Three-index conditions on a few orbitals: triplet CaGe, (6e, 8o)

The bond length is set to 2.82 Å. H is the Coulomb Hamiltonian of 6 electrons in the 8 natural orbitals of a ³A₂ CASSCF/cc-pVTZ solution, with 23 inner orbitals (12 a₁, 1 a₂, 5 b₁, 5 b₂) kept full. This finite model is defined by its integrals in double precision, and its lower bounds say nothing about the continuum.

Orbitals (C2v labels; main atomic weights; outer means beyond the valence shells):
1 (a₁): Ge 4sσ
2 (a₁): σ; Ca 4s 52%, Ge 4p 39%
3 (b₁), 4 (b₂): Ge 4pπ
5 (a₁): σ*; Ge 4p 52%, Ca 4s 28%
6 (b₁), 7 (b₂): outer Ge dπ
8 (a₁): outer Ge dσ

The determinant Φ with occupations |22110000⟩ and unpaired spins up lies at −2752.1194 hartree. E is H's lowest triplet eigenvalue, in millihartree (mEh) from there, and −E will be called the correlation energy. On which orbitals must T1 and T2′ be imposed to mend the DQG lower bound?

Energy bounds are rounded outwards (lower ones down, upper ones up). The gaps and percentages that follow come from the printed numbers.

⟨H⟩ is linear in the one- and two-electron density matrices (the moments), so its minimum under conditions that every state obeys is a lower bound, here certified in interval arithmetic. The minimizing moments are called the optimum. With annihilators a, occupations n = a†a and their total N, ⟨B†B⟩ ≥ 0 for any linear combination B of monomials aa (D), a†a† (Q) or a†a (G). For aaa (T1) or a†aa (T2), the three-electron terms cancel in ⟨B†B + BB†⟩ ≥ 0. T2′ is ⟨B†B + CC†⟩ ≥ 0, where C is of type a†aa and B adds single annihilators to it. With S_z = S = 1, the sum rules are ⟨X(N↑ − 4)⟩ = ⟨X(N↓ − 2)⟩ = ⟨XS₊⟩ = 0 for X = 1 or a†a.

Full CI (384 ³A₂ functions) gives a state Ψ with the leading weights |22110000⟩ 0.649, |21111000⟩ 0.165, |20112000⟩ 0.144, |11111001⟩ 0.0063, |11210100⟩ 0.0040, |11120010⟩ 0.0040 and occupations 1.963, 1.513, 0.996, 0.996, 0.483, 0.018, 0.018, 0.015. Ψ proves E ≤ −81.160 and is numerically exact, so a lower bound's gap to that is its own slack. DQG gives E ≥ −91.13 in 0.5 s, a gap of 9.97 mEh, or 12% of the correlation energy.

Restricted to k orbitals, T1 and T2′ are matrices with one row for each operator, or C(2k,3) + 2k C(2k,2) + 2k rows. The DQG optimum, with (uncertified) occupations 1.955, 1.503, 0.987, 0.987, 0.501, 0.023, 0.023, 0.020, violates them by over 10⁻⁵ on 2 of the 28 pairs, 21 of the 56 triples and 56 of the 70 quadruples of orbitals. An eigenvalue is the least value of a condition's mean square over B with coefficients of norm 1. Each line below adds the conditions on one of the most violated sets to DQG, or on all sets of a size at once, as separate matrices.
orbitals | rows | lowest eigenvalue | E ≥ | DQG gap closed
{3,6} | 32 | −0.0011 | −91.12 | 0.1%
{4,7} | 32 | −0.0011 | −91.13 | 0%
{1,2,5} | 116 | −0.014 | −90.46 | 6.7%
{2,3,5} | 116 | −0.0087 | −91.11 | 0.2%
{2,4,5} | 116 | −0.0087 | −91.11 | 0.2%
{1,2,5,8} | 288 | −0.016 | −89.64 | 15%
{1,2,5,6} | 288 | −0.014 | −90.42 | 7.1%
{1,2,5,7} | 288 | −0.014 | −90.42 | 7.1%
{1,2,3,5} | 288 | −0.014 | −90.44 | 6.9%
all pairs | 896 | – | −91.11 | 0.2%
all triples | 6496 | – | −90.35 | 7.8%

Now grow the best of those quadruples, 1 [Ge 4sσ], 2 [σ], 5 [σ*] and 8 [outer Ge dσ], by adding each time the orbital that exposes the lowest eigenvalue. The DQG optimum violates T1 on the set. For B = a₈↑a₂↑a₁↑ (braces are anticommutators), {B†, B} = n₁↑n₂↑n₈↑ + (1−n₁↑)(1−n₂↑)(1−n₈↑) = 1 − n₁↑ − n₂↑ − n₈↑ + n₁↑n₂↑ + n₁↑n₈↑ + n₂↑n₈↑ has the mean 0.0027 in Ψ, but −0.0017 in that optimum.
The DQG optimum violates T2′ on the set. Take B₁ = a†₁↓a₅↓a₅↑ and B₂ = a†₁↓a₂↓a₂↑.
rounded mean of | Ψ | DQG
{B₁†, B₁} = (1−n₁↓)n₅↑n₅↓ + n₁↓(1−n₅↑)(1−n₅↓) = n₁↓ − n₁↓n₅↑ − n₁↓n₅↓ + n₅↑n₅↓ | 0.660 | 0.655
{B₂†, B₂} = (1−n₁↓)n₂↑n₂↓ + n₁↓(1−n₂↑)(1−n₂↓) | 0.157 | 0.136
{B₁†, B₂} = [(1−n₁↓) + n₁↓]a†₅↑a†₅↓a₂↓a₂↑ = a†₅↑a†₅↓a₂↓a₂↑ | −0.308 | −0.305
In the last column the cross term's size exceeds the Cauchy–Schwarz limit √(0.655×0.136) = 0.298. For B = B₁ + 2B₂, ⟨B†B + BB†⟩ = 0.655 + 4×0.136 − 4×0.305 = −0.021, against 0.056 in Ψ. With 288 rows on {1,2,5,8} (0.6 s), E ≥ −89.64: 15% of the DQG gap is closed.

Adding orbital 3, 4, 6 or 7 would expose an eigenvalue of −0.0045, −0.0045, −0.0017 or −0.0017, so 4 [Ge 4pπ] is next. With 580 rows on {1,2,4,5,8} (0.9 s), E ≥ −89.50: 16% of the DQG gap is closed.

Adding orbital 3, 6 or 7 would expose an eigenvalue of −0.0090, −0.0022 or −0.010, so 7 [outer Ge dπ] is next. The previous optimum violates T1 on the enlarged set. For B = a₇↑a₄↑a₁↑, {B†, B} = n₁↑n₄↑n₇↑ + (1−n₁↑)(1−n₄↑)(1−n₇↑) = 1 − n₁↑ − n₄↑ − n₇↑ + n₁↑n₄↑ + n₁↑n₇↑ + n₄↑n₇↑ has the mean 0.0048 in Ψ, but −0.0008 in that optimum.
The previous optimum violates T2′ on the enlarged set. Take B₁ = a†₂↓a₇↑a₅↑ and B₂ = a†₄↓a₇↑a₄↑.
rounded mean of | Ψ | optimum
{B₁†, B₁} = (1−n₂↓)n₅↑n₇↑ + n₂↓(1−n₅↑)(1−n₇↑) = n₂↓ − n₂↓n₅↑ − n₂↓n₇↑ + n₅↑n₇↑ | 0.664 | 0.655
{B₂†, B₂} = n₄↑(1−n₄↓)n₇↑ + (1−n₄↑)n₄↓(1−n₇↑) | 0.045 | 0.036
{B₁†, B₂} = −[n₇↑ + (1−n₇↑)]a†₄↓a†₅↑a₄↑a₂↓ = −a†₄↓a†₅↑a₄↑a₂↓ | −0.165 | −0.160
In the last column the cross term's size exceeds the Cauchy–Schwarz limit √(0.655×0.036) = 0.154. For B = B₁ + 4B₂, ⟨B†B + BB†⟩ = 0.655 + 16×0.036 − 8×0.160 = −0.049, against 0.064 in Ψ. With 1,024 rows on {1,2,4,5,7,8} (2.3 s), E ≥ −87.32: 38% of the DQG gap is closed.

Adding orbital 3 or 6 would expose an eigenvalue of −0.0096 or −0.0043, so 3 [Ge 4pπ] is next. The previous optimum violates T1 on the enlarged set. Take B₁ = a₅↑a₄↑a₂↓, B₂ = a₅↓a₄↑a₂↑ and B₃ = a₄↑a₃↓a₃↑.
rounded mean of | Ψ | optimum
{B₁†, B₁} = n₂↓n₄↑n₅↑ + (1−n₂↓)(1−n₄↑)(1−n₅↑) = 1 − n₂↓ − n₄↑ − n₅↑ + n₂↓n₄↑ + n₂↓n₅↑ + n₄↑n₅↑ | 0.0473 | 0.0516
{B₂†, B₂} = n₂↑n₄↑n₅↓ + (1−n₂↑)(1−n₄↑)(1−n₅↓) | 0.0476 | 0.0489
{B₃†, B₃} = n₃↑n₃↓n₄↑ + (1−n₃↑)(1−n₃↓)(1−n₄↑) | 0.0071 | 0.0000
{B₁†, B₂} = [n₄↑ + (1−n₄↑)]a†₂↓a†₅↑a₅↓a₂↑ = a†₂↓a†₅↑a₅↓a₂↑ | 0.0418 | 0.0433
{B₁†, B₃} = −[n₄↑ + (1−n₄↑)]a†₂↓a†₅↑a₃↓a₃↑ = −a†₂↓a†₅↑a₃↓a₃↑ | 0.0022 | 0.0027
{B₂†, B₃} = −[n₄↑ + (1−n₄↑)]a†₂↑a†₅↓a₃↓a₃↑ = −a†₂↑a†₅↓a₃↓a₃↑ | −0.0034 | −0.0055
For B = B₁ − B₂ − 2B₃, the last column gives ⟨B†B + BB†⟩ = 0.0516 + 0.0489 + 4×0.0000 − 2×0.0433 − 4×0.0027 − 4×0.0055 = −0.0189, against 0.0173 in Ψ.
The previous optimum violates T2′ on the enlarged set. Take B₁ = a†₃↓a₈↑a₅↑ and B₂ = a†₁↓a₅↑a₃↑.
rounded mean of | Ψ | optimum
{B₁†, B₁} = (1−n₃↓)n₅↑n₈↑ + n₃↓(1−n₅↑)(1−n₈↑) = n₃↓ − n₃↓n₅↑ − n₃↓n₈↑ + n₅↑n₈↑ | 0.0063 | 0.0056
{B₂†, B₂} = (1−n₁↓)n₃↑n₅↑ + n₁↓(1−n₃↑)(1−n₅↑) | 0.0073 | 0.0020
{B₁†, B₂} = −[n₅↑ + (1−n₅↑)]a†₁↓a†₈↑a₃↓a₃↑ = −a†₁↓a†₈↑a₃↓a₃↑ | 0.0028 | 0.0043
In the last column the cross term's size exceeds the Cauchy–Schwarz limit √(0.0056×0.0020) = 0.0033. For B = B₁ − 2B₂, ⟨B†B + BB†⟩ = 0.0056 + 4×0.0020 − 4×0.0043 = −0.0036, against 0.0243 in Ψ. With 1,652 rows on {1,2,3,4,5,7,8} (3.4 s), E ≥ −86.34: 48% of the DQG gap is closed.

Orbital 6 [outer Ge dπ] comes last. With 2,496 rows on {1,2,3,4,5,6,7,8} (6.7 s), E ≥ −81.538: 96% of the DQG gap is closed, and 0.378 mEh (0.47% of the correlation energy) is left.